A one-dimensional mixture of four Bose gases with contact repulsion

Spinless particles fill an infinite line, with ħ = 1, total density 1 and pair potentials λc δ(x − x′). We bound the ground-state energy per particle, E, at λ = 0.02, 0.1, 1 and 10.

Species | Density | Mass | c with A | c with B | c with C | c with D
A (boson) | 0.1 | 1 | 4 | 5 | 1 | 4
B (boson) | 0.3 | 1 | 5 | 8 | 2 | 5
C (boson) | 0.2 | 1 | 1 | 2 | 5 | 1
D (boson) | 0.4 | 1 | 4 | 5 | 1 | 5

Bounds on E and e(γ) are rounded outwards (lower ones down, upper ones up). Gaps come from the printed numbers.

A Lieb–Liniger gas of density n, inverse mass μ and coupling g has the energy density μn³e(γ)/2, with γ = g/(μn). Here e rises from γ at weak coupling to π²/3, and is enclosed from its integral equation, at the unrounded γ. The lowest state of any symmetry is bosonic, so this is a lower bound for any set of species that share μ and g. Split H into such pieces, where the μ's of those that hold a species add to at most its 1/mass, and the g's of those that hold a pair to at most its λc. The pieces' energies add to a lower bound.

λ | Piece | n | μ | g | γ | e(γ) ≥ | Energy
0.02 | ABCD | 1 | 0.2 | 0.02 | 0.100 | 0.087226 | 0.008723
0.02 | ABD | 0.8 | 0.47 | 0.06 | 0.160 | 0.13416 | 0.016142
0.02 | BC | 0.5 | 0.089 | 0.02 | 0.449 | 0.33452 | 0.001861
0.02 | BD | 0.7 | 0.14 | 0.02 | 0.204 | 0.16764 | 0.004025
0.02 | B | 0.3 | 0.101 | 0.04 | 1.32 | 0.78661 | 0.001073
0.02 | C | 0.2 | 0.711 | 0.06 | 0.422 | 0.31705 | 0.000902
So E ≥ 0.03272. Unused coupling: AB 0.02.
0.1 | ABCD | 1 | 0.21 | 0.1 | 0.476 | 0.3512 | 0.03688
0.1 | ABD | 0.8 | 0.52 | 0.3 | 0.721 | 0.4944 | 0.06581
0.1 | BC | 0.5 | 0.086 | 0.1 | 2.33 | 1.158 | 0.00622
0.1 | BD | 0.7 | 0.14 | 0.1 | 1.02 | 0.6490 | 0.01558
0.1 | B | 0.3 | 0.044 | 0.2 | 15.2 | 2.577 | 0.00153
0.1 | C | 0.2 | 0.704 | 0.3 | 2.13 | 1.094 | 0.00308
So E ≥ 0.1291. Unused coupling: AB 0.1.
1 | ABCD | 1 | 0.31 | 1 | 3.23 | 1.409 | 0.2184
1 | ABD | 0.8 | 0.58 | 3 | 6.47 | 1.979 | 0.2938
1 | BD | 0.7 | 0.11 | 1 | 13.0 | 2.485 | 0.0469
1 | C | 0.2 | 0.69 | 4 | 29.0 | 2.880 | 0.0079
So E ≥ 0.567. Unused coupling: AB 1, BB 3, BC 1.
10 | ABCD | 1 | 0.93 | 10 | 10.8 | 2.361 | 1.0979
10 | ABD | 0.8 | 0.067 | 30 | 560 | 3.266 | 0.0560
10 | B | 0.3 | 0.003 | 40 | 44400 | 3.288 | 0.0001
10 | C | 0.2 | 0.07 | 40 | 2860 | 3.285 | 0.0009
10 | D | 0.4 | 0.003 | 10 | 8330 | 3.288 | 0.0003
So E ≥ 1.155. Unused coupling: AB 10, BC 10, BD 10.

From above, a group of species shares one Lieb–Liniger wavefunction, with μ averaged over its particles and g over its pairs. Groups that overlap are independent, and add the mean field λc n n′ for each two of their species. Separate domains divide the line; n is then the density inside one, and its energy is weighted by its share.

λ | Group | Domain (share) | n | μ | g | γ | e(γ) ≤ | Energy
0.02 | ABD | 1 (1) | 0.8 | 1 | 0.105625 | 0.132 | 0.11281 | 0.028879
0.02 | C | 1 (1) | 0.2 | 1 | 0.1 | 0.500 | 0.36600 | 0.001464
Mean field adds 0.004400, so E ≤ 0.03475.
0.1 | ABD | 1 (1) | 0.8 | 1 | 0.528125 | 0.660 | 0.4605 | 0.11789
0.1 | C | 1 (1) | 0.2 | 1 | 0.5 | 2.50 | 1.212 | 0.00485
Mean field adds 0.02200, so E ≤ 0.1448.
1 | AD | 1 (0.63) | 50/63 | 1 | 4.64 | 5.85 | 1.898 | 0.2989
1 | C | 1 (0.63) | 20/63 | 1 | 5 | 15.8 | 2.600 | 0.0262
1 | B | 2 (0.37) | 30/37 | 1 | 8 | 9.87 | 2.302 | 0.2270
Mean field adds 0.1587, so E ≤ 0.711.
10 | ACD | 1 (0.69) | 70/69 | 1 | 1560/49 | 31.4 | 2.910 | 1.0482
10 | B | 2 (0.31) | 30/31 | 1 | 80 | 82.7 | 3.137 | 0.4407
So E ≤ 1.489.

Method | λ = 0.02 | λ = 0.1 | λ = 1 | λ = 10
E ≥, pieces of one species (0.03 s per λ) | 0.01337 | 0.0468 | 0.130 | 0.160
E ≥, pieces of up to two species (0.1 s) | 0.02655 | 0.1017 | 0.379 | 0.573
E ≥, pieces of up to three species (0.2 s) | 0.03232 | 0.1271 | 0.545 | 0.929
E ≥, pieces of up to four species (0.2 s) | 0.03272 | 0.1291 | 0.567 | 1.155
E ≤, all independent | 0.03598 | 0.1599 | 1.261 | 11.461
E ≤, one group | 0.03558 | 0.1522 | 0.795 | 1.494
E ≤, all apart | 0.04918 | 0.2029 | 0.927 | 1.532
E ≤, best grouping | 0.03475 | 0.1448 | 0.711 | 1.489
best gap/upper bound | 5.8% | 11% | 20% | 22%